Weighted clusters for the SU(3) Heisenberg model on the boracite net

SU(3) spins, each with three colours, sit on the infinite boracite net (four- and three-coordinated sites). Its 3D cell has seven sites (A1 to A3, B1 to B4), and B4(1,0,0) is B4 shifted by (1,0,0) cells. Each cell's twelve bonds are equivalent, with J = 1: A1–B1, A1–B2, A1–B3, A1–B4(1,0,0), A2–B1, A2–B2(−1,−1,0), A2–B3(0,−1,0), A2–B4, A3–B1(0,0,1), A3–B2(−1,0,1), A3–B3, A3–B4.
H = Σ J Pᵢⱼ counts each bond once. Pᵢⱼ swaps two sites' colours. Bound the ground-state energy per site, e.

Bounds are rounded outwards (lower ones down, upper ones up), and a tiny safety margin can shift even round values. Gaps and percentages come from the printed numbers.

Let p be the mean of ⟨P⟩ over the bonds. Then e = (12/7)p. The contents of Young diagrams with at most three rows show 4p ≥ −2 on a four-arm star (A1, B1, B2, B3, B4(1,0,0)). Multiplying by 3/7 gives e ≥ −0.8572.

Any state bounds e from above. These repeat a unit along the given cell vectors, perhaps with commuting or disjoint gates on top, so that interval arithmetic can evaluate them on the infinite lattice.
optimized unit | repeated by | e ≤
seven unentangled spins | (1,0,0) (0,1,0) (0,0,1) | 10⁻⁶
two 7-site clusters | (1,0,0) (0,1,0) (0,0,2) | −0.4661
one 10-site and two 9-site clusters joined by eight 3-site and two 2-site gates | (1,1,0) (1,0,−2) (1,−1,0) | −0.5512

For Anderson's cluster bound, spread one cell's total coupling, 12 for p, over the matching terms in a cluster, to make an operator W. Averaged over its symmetry copies, ⟨W⟩ = 7e in the ground state, so e ≥ λ/7 for its lowest eigenvalue λ. The weights can be tuned, and other terms added with weights that cancel over equivalent places, since neither changes that average. These are five of 34 clusters tried with tuned weights, each the best trade-off of bound and simplicity in its size range, except III, picked as a weaker contrast:
I, A1 with its four neighbours: A1, B1, B2, B3, B4(1,0,0)
II, A1 with its four neighbours and two further sites: A1, B1, B3, B2, B4(1,0,0), A2, A3(0,0,−1)
III, an octagon: A1, B1, A2, B3(0,−1,0), A1(0,−1,0), B2(0,−1,0), A2(1,0,0), B4(1,0,0)
IV, A1 with its four neighbours and four further sites: A1, B1, B3, B2, B4(1,0,0), A2, A3(0,0,−1), A3, A2(0,1,0)
V, a bond with its five neighbours and four further sites: A1, B1, B3, A2, A3(0,0,−1), B2, B4(1,0,0), B4, B2(−1,0,0), A3, A2(0,1,0)

The table has certified lower bounds on e, with the number of free weights in brackets. The gap is from a row's best bound to the best trial state's energy, relative to 1.1226, that state's depth below the infinite-temperature energy 4/7.
cluster | sites | bonds | equal weights | tuned weights | added pair terms | added three-site terms | gap | seconds
I | 5 | 4 | −0.8572 | none free | none free | none free | 27% | <0.1
II | 7 | 6 | −1.0924 | −0.8572 (3) | −0.8479 (6) | −0.8368 (11) | 25% | 0.5
III | 8 | 8 | −1.1586 | none free | none free | none free | 54% | <0.1
IV | 9 | 8 | −1.2115 | −0.8572 (2) | −0.8425 (5) | −0.8279 (10) | 25% | 1
V | 11 | 12 | −1.0279 | −0.8556 (3) | −0.8363 (10) | not run | 25% | 12
On IV, tuned weights close 54% of the gap from −1.2115, added pair terms 2.2% and added three-site terms 2.2%. The 7 sites of II beat the 8 of III by 0.3218.

Number the sites of I from 1 to 5. Equal weights put 3 for p on 1–2, 1–3, 1–4, 1–5. For the Young diagrams [2,2,1], [3,1,1], [4,1], [3,2], [5], W's lowest levels are −6.0000, −6.0000, −3.0000, 0.0000, 12.0000. Interval Cholesky factorization proves W ≥ −6.0001, so e ≥ −0.8572.

The best lower bound is the table's entry for IV with added three-site terms, whose certificate isn't printed. So −0.8279 ≤ e ≤ −0.5512, which is 0.5512 to 0.8279 below the unentangled state's 0.